The octupole polarizability of a confined Coulomb centre, in two dimensions

One particle moves in the 2D continuum with H = −½∇² + V and V = 1/(1 − r)² − 1/(r(1 − r)) for r < 1, with a hard wall at r = 1. The positive function ψ = (1 − r)² solves Hψ = Eψ with E = 0, and so is the ground state. For W = r³ cos 3φ, bound α = 2⟨Wψ|(H − E)⁻¹|Wψ⟩/⟨ψ|ψ⟩ from both sides, using only averages in ψ. Bounds are rounded outwards. Widths are taken from the printed bounds; other table entries, intermediate steps and diagnostics use unrounded values.

As an exception, percentages come from the printed numbers.

The density ψ² has ⟨r⁴⟩ = 1/42, ⟨r⁵⟩ = 1/77, ⟨r⁶⟩ = 1/132, ⟨r⁷⟩ = 2/429 and ⟨r⁸⟩ = 3/1001. With u = rψ′/ψ, ⟨u²r⁴⟩ = 1/3, ⟨u²r⁵⟩ = 8/33 and ⟨u²r⁶⟩ = 2/11, and by parts ⟨2urᵏ⟩ = −(k + 2)⟨rᵏ⟩. The angular factor Y = cos 3φ has mean square 1/2, and −r²∇²Y = 9Y.

For a trial response Fψ, the energy above E is ½⟨|∇F|²⟩, so Hylleraas's principle reads α ≥ ⟨4FW − |∇F|²⟩. With F = f(r)Y this is (1/2)⟨4fr³ − f′² − 9f²/r²⟩. The best multiple of r³ gives Kirkwood's α ≥ (1/2)×(1/66)²/(3/7) = 7/26136 ≈ 0.0002678. Adding r⁴ gives the matrix [3/7, 3/11; 3/11, 25/132] and source v = (1/66, 4/429), so f = 259r³/5382 − 6r⁴/299 and α ≥ (1/2)×(2503/4617756) = 2503/9235512 ≈ 0.00027101.

From above, take any flow J that carries the induced charge, −∇·(ψ²J) = 2ψ²W. Then ⟨4FW − |∇F|²⟩ = ⟨|J|² − |J − ∇F|²⟩, so α ≤ ⟨|J|²⟩ (Thomson's principle), with no need for a gap. For J = aY r̂ + br∇Y, any a(r) fixes 9b = 2r⁴ + ra′ + (1 + 2u)a, and α ≤ (1/2)⟨a² + 9b²⟩. A purely angular flow gives α ≤ (2/9)⟨r⁸⟩ = 2/3003 ≈ 0.0006661. For a = cr², the bound is (1/18)[12/1001 − 2×(5/66)c + Bc²], with B = 4×(1/3) − 18×(1/42) = 19/21. At c = 35/418 it is α ≤ 14171/45189144 ≈ 0.0003136. Two terms have B = [19/21, 20/33; 20/33, 19/44] and the source 5v, so a = 3535r²/18538 − 1480r³/9269 and α ≤ 61679/222678456 ≈ 0.00027699.

With n terms on each side (powers 3, 4, 5, 6, … in f, and one lower in a):
n | ms | α ≥ | α ≤ | width/α
1 | 0.4 | 0.000267 | 0.000314 | 17%
2 | 0.6 | 0.0002710 | 0.0002770 | 2.2%
3 | 1 | 4061/14918904 | 4061/14918904 | 0

The bounds meet, so J = ∇F and α is exact. Kirkwood's value, 7/26136, is 1.6% too low. Read backwards with the last row, Unsöld's α ≤ 2⟨W²⟩/Δ limits the gap Δ from E to this channel's spectrum to at most 27.84.